Ising model on the Shastry–Sutherland lattice, with J₁, J₂, J₃, J₆, J₇ and h

The infinite Shastry–Sutherland lattice has sites (1,−2), (−2,−1), (2,1), (−1,2), repeated with periods (6,0) and (0,6), with metric R² = x² + y². Each site has a spin σ = ±1, and H = Σ J σᵢσⱼ − Σ h σᵢ, counting each pair once, with couplings labelled by symmetry class.

class | R² | example | pairs per site
1 | 8 | (4,−1) to (2,1) | 1/2
2 | 10 | (2,1) to (−1,2) | 2
3 | 20 | (−2,−1) to (2,1) | 1
6 | 36 | (−4,1) to (2,1) | 2
7 | 58 | (−5,−2) to (2,1) | 2

Bound the ground-state energy per site, E₀, for (J₁, J₂, J₃, J₆, J₇, h) = (5, 5, 2, 2, 1, 11), (5, −3, 2, 2, 5, 2) and (3, 1, 1, 1, 1, 10).

With spatial averages M = ⟨σ⟩ and C = ⟨σᵢσⱼ⟩, the energy per site is E = (1/2)J₁C₁ + 2J₂C₂ + J₃C₃ + 2J₆C₆ + 2J₇C₇ − hM. An inequality that holds in every state of a small cluster can be averaged over all the cluster's symmetry images. That makes it a linear constraint on these moments in any configuration, periodic or not. Below, a, b, c, … are the values on a cluster's sites, in order, and brackets give the classes of their pairs. Each step adds a constraint that the last optimum violates, and minimizes E again. The steps were picked from a wider search, with the final certificate known.

For (5, 5, 2, 2, 1, 11), E = −11M + (5/2)C₁ + 10C₂ + 2C₃ + 4C₆ + 2C₇. Term by term, E ≥ −63/2 at the moments (M, C₁, C₂, C₃, C₆, C₇) = (1, −1, −1, −1, −1, −1).
On the pair a (−4,1), b (2,1) [in class 6], L₁ = ⟨(1−a)(1−b)⟩ = 1 − 2M + C₆ ≥ 0. It was −2 at the last optimum; now linear programming gives E ≥ −47/2 at (1, −1, −1, −1, 1, −1).
On (−5,−2), (2,1) [in class 7], L₂ = ⟨(1−a)(1−b)⟩ = 1 − 2M + C₇ ≥ 0. It was −2; now E ≥ −41/2 at (0, −1, −1, −1, −1, −1).
On the triangle a (2,1), b (−1,2), c (1,4) [bc in class 1; ab, ac in 2], ⟨(a+b+c)²⟩ = 3 + 2C₁ + 4C₂ ≥ 1, as the sum is odd, so L₃ = 1 + C₁ + 2C₂ ≥ 0. It was −2; now E ≥ −31/2 at (0, 1, −1, −1, −1, −1).
On (1,−2), (2,1), (−1,2) [ab, bc in 2; ac in 3], (a+b+c)² ≥ 1 gives L₄ = 1 + 2C₂ + C₃ ≥ 0. It was −2; now E ≥ −23/2 at (0, 1, −1, 1, −1, −1).
On (1,−2), (2,1), (1,4) [ab, bc in 2; ac in 6], (a+b+c)² ≥ 1 gives L₅ = 1 + 2C₂ + C₆ ≥ 0. It was −2; now E ≥ −21/2 at (1, 1, −1, 1, 1, 1).
On a (1,−2), b (2,1), c (−1,2), d (1,4) [cd in 1; ab, bc, bd in 2; ac in 3; ad in 6], ⟨(a+b+c+d−1)²⟩ = 5 − 8M + 2C₁ + 6C₂ + 2C₃ + 2C₆ ≥ 1, so L₆ = 2 − 4M + C₁ + 3C₂ + C₃ + C₆ ≥ 0. It was −2; now E ≥ −17/2 at (0, −1, 0, 0, −1, −1).
On a (1,−2), b (2,1), c (8,1), d (1,4) [ab, bd in 2; ad, bc in 6; ac, cd in 7], ⟨(a+b+c+d−1)²⟩ = 5 − 8M + 4C₂ + 4C₆ + 4C₇ ≥ 1, so L₇ = 1 − 2M + C₂ + C₆ + C₇ ≥ 0. It was −1; now E ≥ −7 at (1/2, 1, −1, 1, 1, 0).
On a (1,−2), b (−2,−1), c (2,1), d (−1,2), e (5,2), f (1,4), g (−2,5), k (4,5), add these lines, whose means follow the arrows:
  −2(a + b + c + d + e + f + g + k) → −16M
  2df → 2C₁
  2(bd + cd + cf + dg + fg + fk) + ab + ac + ce + ek → 16C₂
  ad + ef → 2C₃
  2(bg + gk) + af + de → 6C₆
  ag + ak + be + eg → 4C₇
Over 2⁸ states the least sum is −10, so L₈ = 5 − 8M + C₁ + 8C₂ + C₃ + 3C₆ + 2C₇ ≥ 0. It was −2; now E ≥ −41/6 at (0, −1/3, −1/3, −1/3, −1/3, −1/3).
On a (−2,−1), b (4,−1), c (2,1), d (−1,2), e (5,2), f (1,4), add:
  2bc + df → 3C₁
  2(ad + be + cd + ce) → 8C₂
  2ac → 2C₃
  2(ab + de) → 4C₆
  2ae → 2C₇
  bd − bf → 0, in a further class 5, with R² = 34
Over 2⁶ states the least sum is −5, so L₉ = 5 + 3C₁ + 8C₂ + 2C₃ + 4C₆ + 2C₇ ≥ 0. It was −4/3; now E ≥ −121/18 at (1/9, −1/3, −1/3, −1/3, 1/9, −5/9).
The certificate is E + 121/18 = (5/12)L₃ + (13/9)L₆ + (19/18)L₇ + (7/18)L₈ + (1/12)L₉, in which no term is negative. From above, a search of periodic cells suggests σ = −1 only at (−2,−7), (−4,−5), (−7,−4), (5,−4), (1,−2), (10,−1), (−4,1), (2,1), (5,2), (7,4), (−2,5), (10,5), (2,7), (−7,8), (1,10), (7,10), with periods (18,0), (0,18) (36-site cell). Per cell 12 of 18, 48 of 72, 20 of 36, 40 of 72 and 48 of 72 pairs are antiparallel, and the moments are (1/9, −1/3, −1/3, −1/9, −1/9, −1/3), so E₀ = −121/18.
Relative to the ordering energy (a uniformly random configuration’s energy minus this one’s), 121/18, the gap went 369%, 250%, 205%, 131%, 71%, 56%, 26%, 4.1%, 1.7%, 0, and dropping one constraint reopens it to 4.1% (L₃), 41% (L₆), 7.9% (L₇), 4.1% (L₈) or 1.7% (L₉). The simpler choice of σ = −1 only where y ≡ 1, 5 mod 9 (12-site cell) has moments (1/3, −1/3, −1/3, 1/3, 1/3, −1/3), so the certificate's nonzero term is L₉ = 8/3, and it lies (1/12)·(8/3) = 2/9 above the lower bound.

For (5, −3, 2, 2, 5, 2), E = −2M + (5/2)C₁ − 6C₂ + 2C₃ + 4C₆ + 10C₇. With L₁ to L₉, E ≥ −49/2 at (0, −1, 1, −1, −1, −1).
On (1,−2), (8,1), (1,4) [ac in 6; ab, bc in 7], (a+b+c)² ≥ 1 gives L₁₀ = 1 + C₆ + 2C₇ ≥ 0. It was −2; now E ≥ −33/2 at (0, −1, 1, −1, 1, −1).
On the sites of L₄, (a−b+c)² ≥ 1 gives L₁₁ = 1 − 2C₂ + C₃ ≥ 0. It was −2; now E ≥ −25/2 at (0, −1, 1, 1, 1, −1).
On the sites of L₃, (b+c−a)² ≥ 1 gives L₁₂ = 1 + C₁ − 2C₂ ≥ 0. It was −2; now E ≥ −21/2 at (0, −1, 0, −1, 1, −1).
On (1,−2), (2,1), (8,1) [ab in 2; bc in 6; ac in 7], (a−b+c)² ≥ 1 gives L₁₃ = 1 − C₂ − C₆ + C₇ ≥ 0. It was −1; now E ≥ −10 at (1/12, −1, 0, −1, 1/3, −2/3).
On (4,−1), (2,1) [in class 1], L₁₄ = ⟨(1−a)(1−b)⟩ = 1 − 2M + C₁ ≥ 0. It was −1/6; now E ≥ −59/6 at (0, −1, 0, −1, 1/3, −2/3).
On (−2,−1), (2,1), (5,2) [bc in 2; ab in 3; ac in 7], (a+b+c)² ≥ 1 gives L₁₅ = 1 + C₂ + C₃ + C₇ ≥ 0. It was −2/3; now E ≥ −19/2 at (1/5, −3/5, 1/5, −3/5, 1/5, −3/5).
On a (1,−2), b (2,1), c (−1,2), d (5,2), e (1,4), f (−2,5) [ce in 1; ab, bc, bd, be, cf, ef in 2; ac, de in 3; ad, bf in a further class 4, with R² = 32; ae, cd in 6; af, df in 7], ⟨(a−b+c+d+e+f−1)²⟩ = 7 − 8M + 2C₁ − 4C₂ + 4C₃ + 4C₆ + 4C₇ ≥ 1, so L₁₆ = 3 − 4M + C₁ − 2C₂ + 2C₃ + 2C₆ + 2C₇ ≥ 0. It was −4/5; now E ≥ −91/10 at (0, −3/5, 1/5, −3/5, 1/5, −3/5).
On (−2,−1), (5,2), (1,4) [bc in 3; ac in 5; ab in 7], (a+b+c)² ≥ 1 gives 1 + C₃ + C₇ + C₅ ≥ 0. On a (1,−2), b (4,−1), c (2,1), d (−1,2), e (1,4) [bc, de in 1; ab, ac, cd, ce in 2; ad in 3; bd, be in 5; ae in 6], ⟨(a−b−c+d+e)²⟩ = 5 + 4C₁ − 8C₂ + 2C₃ + 2C₆ − 4C₅ ≥ 1, so 2 + 2C₁ − 4C₂ + C₃ + C₆ − 2C₅ ≥ 0. Adding these two with weights 2 and 1 cancels C₅ and leaves L₁₇ = 4 + 2C₁ − 4C₂ + 3C₃ + C₆ + 2C₇ ≥ 0. It was −4/5; now E ≥ −53/6 at (1/7, −5/7, 1/7, −1/3, 5/21, −13/21).
On a (2,−5), b (−5,−2), c (1,−2), d (−2,−1), e (2,1), f (−1,2), g (5,2), k (−2,5), add:
  −(a + b + g + k) → −4M
  −(cd + ce + df + ef) → −4C₂
  cf + de → 2C₃
  ab + af + ag + be + bk + ck + dg + gk → 8C₇
Over 2⁸ states the least sum is −6, so L₁₈ = 3 − 2M − 2C₂ + C₃ + 4C₇ ≥ 0. It was −8/21; now E ≥ −155/18 at (1/9, −7/9, 1/9, −1/3, 1/9, −5/9).
The certificate is E + 155/18 = (119/36)L₁₀ + (55/36)L₁₂ + (1/12)L₁₄ + (1/6)L₁₆ + (13/36)L₁₇ + (7/12)L₁₈. Take σ = −1 only at (−2,−7), (4,−7), (10,−7), (−7,−4), (1,−2), (−4,1), (2,1), (8,1), (−7,2), (−1,2), (5,2), (10,5), (2,7), (−5,10), (1,10), (7,10), with periods (18,0), (0,18) (36-site cell). Per cell 16 of 18, 32 of 72, 24 of 36, 32 of 72 and 56 of 72 pairs are antiparallel, which matches the optimum, so E₀ = −155/18.
Relative to the ordering energy, 155/18, the gap went 185%, 92%, 45%, 22%, 16%, 14%, 10%, 5.7%, 2.6%, 0, and dropping one constraint reopens it to 73% (L₁₀), 30% (L₁₂), 0.26% (L₁₄), 2.6% (L₁₆), 3.5% (L₁₇) or 2.6% (L₁₈). For general couplings the multipliers are (7J₁ + 14J₂ − 12J₃ + 32J₆ + 20J₇ − 7h)/36 on L₁₀, (16J₆ + h − J₁ − 38J₂ − 24J₃ − 8J₇)/36 on L₁₂, (5J₁ + 10J₂ − 8J₆ + 4J₇ + h)/12 on L₁₄, (4J₆ + h − J₁ − 2J₂ − 2J₇)/6 on L₁₆, (5J₁ + 10J₂ + 12J₃ − 8J₆ + 4J₇ − 5h)/36 on L₁₇ and (4J₇ + h − J₁ − 2J₂ − 8J₆)/12 on L₁₈. Varying h alone, the proof holds for 1 ≤ h ≤ 23/5. Below 1 the structure is beaten by σ = −1 only where y ≡ 1, 2, 5 mod 9 (12-site cell), with moments (0, −1, 0, −1/3, 1/3, −2/3).

For (3, 1, 1, 1, 1, 10), E = −10M + (3/2)C₁ + 2C₂ + C₃ + 2C₆ + 2C₇. With L₁ to L₁₈, E ≥ −113/22 at (5/11, −1/11, 1/11, −3/11, −1/11, −1/11).
On a (1,−2), b (4,−1), c (2,1), d (8,1), e (−1,2), f (1,4), add:
  −e − 3b − 4(a + c + d + f) → −20M
  2bc + ef → 3C₁
  2(ac + cf) + ab → 5C₂
  2bd + ae → 3C₃
  2(af + cd) → 4C₆
  2(ad + df) → 4C₇
  bf − be → 0, in class 5
Over 2⁶ states the least sum is −9, so L₁₉ = 9 − 20M + 3C₁ + 5C₂ + 3C₃ + 4C₆ + 4C₇ ≥ 0. It was −16/11; now E ≥ −47/10 at (3/5, 1/5, −1/5, 3/5, 1/5, 1/5).
On (4,−1), (−1,2), (1,4) [bc in 1; ab, ac in 5], (b+c−a)² ≥ 1 gives 1 + C₁ − 2C₅ ≥ 0. On a (−2,−1), b (4,−1), c (2,1), d (−1,2), e (5,2) [bc in 1; ad, be, cd, ce in 2; ac in 3; bd in 5; ab, de in 6; ae in 7], ⟨(a+b+c+d+e−2)²⟩ = 9 − 20M + 2C₁ + 8C₂ + 2C₃ + 4C₆ + 2C₇ + 2C₅ ≥ 1, so 4 − 10M + C₁ + 4C₂ + C₃ + 2C₆ + C₇ + C₅ ≥ 0. Adding these two with weights 1 and 2 cancels C₅ and leaves L₂₀ = 9 − 20M + 3C₁ + 8C₂ + 2C₃ + 4C₆ + 2C₇ ≥ 0. It was −8/5; now E ≥ −177/38 at (9/19, −1/19, 1/19, 5/19, −1/19, −1/19).
On a (2,−5), b (1,−2), c (−2,−1), d (4,−1), e (2,1), f (−1,2), g (5,2), k (1,4), l (−2,5), m (4,5), add:
  −e − 2(b + m) − 3(a + c + d + f + g + k + l) → −26M
  de + fk → 2C₁
  bd + cf + fl + kl + km → 5C₂
  ad + gk → 2C₃
  ae + bk + cd + cl + dm + fg + lm → 7C₆
  af + ag + bl + bm + cg + gl → 6C₇
  ac − el → 0, in class 4
Over 2¹⁰ states the least sum is −12, so L₂₁ = 12 − 26M + 2C₁ + 5C₂ + 2C₃ + 7C₆ + 6C₇ ≥ 0. It was −6/19; now E ≥ −83/18 at (5/9, 1/9, 1/9, 1/9, 1/9, 1/9).
The certificate is E + 83/18 = (5/27)L₂ + (13/27)L₁₄ + (2/9)L₁₉ + (1/54)L₂₀ + (4/27)L₂₁. Take σ = −1 only at (4,−7), (−1,−4), (7,−2), (2,1), (−7,2), (−2,5), (8,7), (−5,10), with periods (18,0), (0,18) (36-site cell). Per cell 8 of 18, 32 of 72, 16 of 36, 32 of 72 and 32 of 72 pairs are antiparallel, which matches the optimum, so E₀ = −83/18.
Relative to the ordering energy, 83/18, the gap went 11%, 1.9%, 1.0%, 0, and dropping one constraint reopens it to 2.4% (L₂), 6.3% (L₁₄), 4.8% (L₁₉), 0.69% (L₂₀) or 1.0% (L₂₁). The simpler choice of σ = −1 only where x + 2y ≡ 0, 2, 7 mod 9 (12-site cell) has moments (1/3, −1/3, 0, 0, −1/3, 0), so the certificate's nonzero terms are L₂ = 1/3 and L₂₁ = 1/3, and it lies (5/27)·(1/3) + (4/27)·(1/3) = 1/9 above the lower bound.

The searches whose results were kept took 2 s.